Testing whether energies add for a quartic-plus-sextic potential in two dimensions

(a) A particle in two dimensions has H = −∇² + V with V = 2r⁶ + r⁴/2 (ħ²/2m = 1). E₀ is its lowest energy. The ground state has no node, so work among radial states. Here ∇²ψ = ψ″ + ψ′/r, with weight r. Let e₁ and e₂ be the corresponding energies with V replaced by V₁ = 2r⁶ and by V₂ = r⁴/2. Prove or refute the claim E₀ ≥ e₁ + e₂.
(b) A particle in two dimensions has H = −∇² + V with V = 2r⁶ + r⁴/2 (ħ²/2m = 1). E₀ is its lowest energy with angular momentum ℓ = 1. Writing ψ = re^(iθ)f(r) makes f a radial function in 4 dimensions, with ∇²f = f″ + 3f′/r and weight r³. Let e₁ and e₂ be the corresponding energies with V replaced by V₁ = 2r⁶ and by V₂ = r⁴/2. Prove or refute the claim E₀ ≥ e₁ + e₂.
(c) A particle in two dimensions has H = −∇² + V with V = 2r⁶ + r⁴/2 (ħ²/2m = 1). E₀ is its lowest energy with angular momentum ℓ = 3. Writing ψ = r³e^(3iθ)f(r) makes f a radial function in 8 dimensions, with ∇²f = f″ + 7f′/r and weight r⁷. Let e₁ and e₂ be the corresponding energies with V replaced by V₁ = 2r⁶ and by V₂ = r⁴/2. Prove or refute the claim E₀ ≥ e₁ + e₂.

Bounds are rounded outwards (lower ones down, upper ones up). Percentages and bounds on e₁ + e₂ come from the rounded numbers as printed.

(a) Adding the two Hamiltonians counts the kinetic energy twice, so the claim is not automatic. For real W(r), integrating ‖ψ′ + Wψ‖² by parts gives H = A†A + U, with A = d/dr + W and U = V + div W − W², where div W = W′ + W/r (it is enough to treat ψ that vanish near r = 0). As A†A ≥ 0, H ≥ inf U, and a number lies under U if the difference can be written with no negative term.

For V₁. With W = br³ + ar, U = (2 − b²)r⁶ − 2abr⁴ + (4b − a²)r² + 2a, and inf U is largest near a = 1.48 and b = 0.817. For W = 3r³/4 + 3r/2,
  div W = 3r² + 3 and W² = 9r⁶/16 + 9r⁴/4 + 9r²/4
  U = 23r⁶/16 − 9r⁴/4 + 3r²/4 + 3
  U − 17/6 = 23r⁶/16 − 9r⁴/4 + 3r²/4 + 1/6 = (23/16)r²(r² − 4/5)² + (1/20)(r² − 17/10)² + 133/6000 ≥ 0
so e₁ ≥ 17/6 > 2.83.

For V₂. With W = ar, U = r⁴/2 − a²r² + 2a, and inf U is largest near a = 1.00. For W = r,
  div W = 2 and W² = r²
  U = r⁴/2 − r² + 2
  U − 3/2 = r⁴/2 − r² + 1/2 = (1/2)(r² − 1)² ≥ 0
so e₂ ≥ 3/2 = 1.5.

For V. The state ψ = e^(−ar²/2) has ⟨rⁿ⁺²⟩/⟨rⁿ⟩ = (n + 2)/(2a), and kinetic energy a. So ⟨H⟩ = a + 12/a³ + 1/a², which has a minimum near a = 2.53, and a = 3 gives E₀ ≤ 3 + 4/9 + 1/9 = 32/9 < 3.56.

So E₀ ≤ 3.56 < 4.33 ≤ e₁ + e₂, and the claim is false. Numerically (uncertified) e₁ ≈ 3.103, e₂ ≈ 1.861 and E₀ ≈ 3.275, so the sum is off by 52% of the zero-point energy.

(b) For real W(r), integrating ‖f′ + Wf‖² by parts gives H = A†A + U, with A = d/dr + W and U = V + div W − W², where div W = W′ + 3W/r (it is enough to treat f that vanish near r = 0).

For V₁. With W = br³ + ar, U = (2 − b²)r⁶ − 2abr⁴ + (6b − a²)r² + 4a, and inf U is largest near a = 1.81 and b = 0.816. For W = 4r³/5 + 9r/5,
  div W = 24r²/5 + 36/5 and W² = 16r⁶/25 + 72r⁴/25 + 81r²/25
  U = 34r⁶/25 − 72r⁴/25 + 39r²/25 + 36/5
  U − 36/5 = 34r⁶/25 − 72r⁴/25 + 39r²/25 = (34/25)r²(r² − 18/17)² + 3r²/85 ≥ 0
so e₁ ≥ 36/5 = 7.2.

For V₂. With W = ar, U = r⁴/2 − a²r² + 4a, and inf U is largest near a = 1.26. For W = 4r/3,
  div W = 16/3 and W² = 16r²/9
  U = r⁴/2 − 16r²/9 + 16/3
  U − 15/4 = r⁴/2 − 16r²/9 + 19/12 = (1/2)(r² − 16/9)² + 1/324 ≥ 0
so e₂ ≥ 15/4 = 3.75.

For V. The state f = e^(−ar²/2) has ⟨rⁿ⁺²⟩/⟨rⁿ⟩ = (n + 4)/(2a), and kinetic energy 2a. So ⟨H⟩ = 2a + 48/a³ + 3/a², which has a minimum near a = 3.00, and a = 3 gives E₀ ≤ 6 + 16/9 + 1/3 = 73/9 < 8.12.

So E₀ ≤ 8.12 < 10.95 ≤ e₁ + e₂, and the claim is false. Numerically (uncertified) e₁ ≈ 7.490, e₂ ≈ 4.281 and E₀ ≈ 7.851, so the sum is off by 50% of the height above the bottom of the well.

(c) For real W(r), integrating ‖f′ + Wf‖² by parts gives H = A†A + U, with A = d/dr + W and U = V + div W − W², where div W = W′ + 7W/r (it is enough to treat f that vanish near r = 0).

For V₁. With W = ar, U = 2r⁶ − a²r² + 8a, and inf U is largest near a = 3.13. For W = 3r,
  div W = 24 and W² = 9r²
  U = 2r⁶ − 9r² + 24
  U − 133/8 = 2r⁶ − 9r² + 59/8 = 2r²(r² − 5/4)² + 5(r² − 97/80)² + 31/1280 ≥ 0
so e₁ ≥ 133/8 > 16.62.

For V₂. With W = ar, U = r⁴/2 − a²r² + 8a, and inf U is largest near a = 1.59. For W = 3r/2,
  div W = 12 and W² = 9r²/4
  U = r⁴/2 − 9r²/4 + 12
  U − 303/32 = r⁴/2 − 9r²/4 + 81/32 = (1/2)(r² − 9/4)² ≥ 0
so e₂ ≥ 303/32 > 9.46.

For V. The state f = e^(−ar²/2) has ⟨rⁿ⁺²⟩/⟨rⁿ⟩ = (n + 8)/(2a), and kinetic energy 4a. So ⟨H⟩ = 4a + 240/a³ + 10/a², which has a minimum near a = 3.75, and a = 4 gives E₀ ≤ 16 + 15/4 + 5/8 = 163/8 < 20.38.

So E₀ ≤ 20.38 < 26.08 ≤ e₁ + e₂, and the claim is false. Numerically (uncertified) e₁ ≈ 19.088, e₂ ≈ 10.194 and E₀ ≈ 19.839, so the sum is off by 48% of the height above the bottom of the well.